A one-dimensional cluster A₃B with contact forces

The real line holds three bosons A of mass 4 and one particle B of mass 3. H = Σpᵢ²/2mᵢ + Σgᵢⱼδ(xᵢ − xⱼ) over six pairs (ħ = 1), where g(AA) = −3 and g(AB) = −4. Is A₃B stable, and where is the bottom E of its spectrum?

Decimal bounds, including those on the margin of stability, are rounded outwards (lower ones down, upper ones up). Percentages come from the printed bounds.

A pair of reduced mass μ has the cusp exp(−κ|x|), with κ = −μg: κ(AA) = 3 × 2 = 6 and κ(AB) = 4 × 12/7 = 48/7. So A₂ is bound at −½ × 6 × 3 = −9 and AB is bound at −½ × 48/7 × 4 = −96/7.

Hall–Post: the internal kinetic energy is the sum of the pairs' relative ones with weights (mᵢ + mⱼ)/15, and each weight divides that pair's energy. That gives E ≥ −3 × 9/(8/15) − 3 × (96/7)/(7/15) = −54405/392 ≥ −138.7883.

Barta: E is at least the least Hψ/ψ of any positive ψ. The product ψ of the six cusps cancels every δ, and decays in each gap at the rate a = Σκ of the pairs spanning it. With vᵢ = −∂ᵢ ln ψ/mᵢ, the two orderings up to reflection have
ordering | a | v | Hψ/ψ = −Σ½mv² | probability
AAAB | 132/7, 180/7, 144/7 | −33/7, −12/7, 9/7, 48/7 | −2178/49 − 288/49 − 162/49 − 3456/49 = −6084/49 | 11/23
AABA | 132/7, 180/7, 132/7 | −33/7, −12/7, 16/7, 33/7 | −2178/49 − 288/49 − 384/49 − 2178/49 = −5028/49 | 12/23
The least value, in AAAB, proves E ≥ −6084/49 ≥ −124.1633. The probabilities go as 1/Πa, and averaging gives E ≤ −18180/161 ≤ −112.9192.

The v need not be a gradient. Squaring ∂ᵢ + mᵢvᵢ proves E ≥ −max Σ½mv² whenever the separation speeds of two neighbours, before and after their exchange, add up to at least −2g: 6 for AA and 8 for AB. The optimum rounds to this, with v reversed and negated in mirror images.
ordering | v | Σ½mv²
AAAB | −4.61, −1.61, 1.39, 6.42 | 113.3772
AABA | −4.86, −1.86, 2.14, 5.11 | 113.252
In AAAB, for instance, AA has 2 × 3 = 6 and AB has 5.03 + 2.97 = 8 with AABA. Hence E ≥ −113.3772.

For an upper bound, let the rate in a gap depend freely on the two groups that it separates: a = 19.3 for A–A₂B, 19.7 for B–A₃ and 25.8 for A₂–AB.
ordering | probability | v | Σ½mv² | contacts Σga
AAAB | 0.4949 | −4.825, −1.625, 1.525, 197/30 | 121.2 | −57.9 − 77.4 − 78.8 = −214.1
AABA | 0.5051 | −4.825, −1.625, 13/6, 4.825 | 105.4 | −57.9 − 103.2 − 77.2 = −238.3
The unrounded entries give E ≤ −113.0943, and sums of 3, 8 and 24 such functions, with identical particles told apart and then symmetrized, give −113.1459, −113.1691 and −113.1748 (1.0 s).

Against E ≤ −113.1748, relative gaps are 23% for Hall–Post, 9.7% for Barta and 0.13% for the unrounded v, whose bound is −113.3164 (8 ms). Uncertified, the optimum's multipliers (and the trial state) give probability 0.515 (0.502) to AAAB and 0.485 (0.498) to AABA, while ⟨δ⟩ is 10.57 (10.64) for AA and 10.96 (10.88) for AB.

The same bound on the fragments gives thresholds of at least −48.5051 for A + A₂B, −36 for B + A₃ and −159/7 for A₂ + AB. So A₃B is stable, by at least 64.6697, or about 57% of |E|.